Counting the bound states of a Hulthén potential with exponential terms

A particle in three dimensions has H = −∇² + V with V = −4/(e^r − 1) + e^(−r) + e^(−2r) (ħ²/2m = 1). How many levels E₀ < E₁ < … lie below the continuum among s states? Also enclose the highest of them.

Bounds are rounded outwards (lower ones down, upper ones up). Gaps and percentages come from the rounded numbers as printed.

All levels below are those among s states. On u = rψ, with u(0) = 0, H acts as −u″ + Vu. Put z = 1 − e^(−r) ∈ (0, 1), so that z′ = 1 − z and V = −4/z + 6 − 3z + z². The continuum starts at 0, which is also the min–max value of any level that doesn't exist.

The Hulthén potential V₀ = −4/z has levels eₙ = −(4 + (n + 1)²)²/(2n + 2)² while (n + 1)² < 4, and a continuum from −4. Since
  V − V₀ − 4 = 2 − 3z + z² = (1 − z)(2 − z) ≥ 0
min–max gives E₁ ≥ −4 + 4 = 0. So there is at most one level among s states.

The state u = z e^(−ar) has ⟨zⁿ⁺¹⟩/⟨zⁿ⟩ = (n + 3)/(2a + n + 3), and kinetic energy a(a + 1). So ⟨H⟩ = a(a + 1) − 4(a + 1) + 6 − 9/(2a + 3) + 6/((a + 2)(2a + 3)), which has a minimum near a = 1.32, and a = 4/3 gives E₀ ≤ 28/9 − 28/3 + 6 − 27/17 + 27/85 = −1142/765 < −1.4928. That is below 0, so the count among s states is exactly one.

For real W(r), integrating ‖u′ + Wu‖² by parts gives H = A†A + U, with A = d/dr + W and U = V + W′ − W² (it is enough to treat u that vanish near r = 0). As A†A ≥ 0, E₀ ≥ inf U, and a number lies under U if the difference can be written with no negative term. With W = a/z + b, U = −(a² + a)/z² + (−2ab + a − 4)/z + 6 − b² − 3z + z², and inf U is largest near a = −0.936 and b = 2.25. For W = 9/4 − 11/(12z),
  W′ = 11/(12z²) − 11/(12z) and W² = 121/(144z²) − 33/(8z) + 81/16
  U = 11/(144z²) − 19/(24z) + 15/16 − 3z + z²
  z²(U + 16/9) = 11/144 − 19z/24 + 391z²/144 − 3z³ + z⁴ = (1 − z)[(z − 1/4)²(1 − z) + (1/2)(z − 1/6)² + z/72] ≥ 0
so E₀ ≥ −16/9 > −1.7778.

So −1.7778 ≤ E₀ ≤ −1.4928, a gap of 19% of its binding energy. Numerically (uncertified) E₀ ≈ −1.49573. On the same scale the lower bound misses it by 19%, and the upper by 0.20%.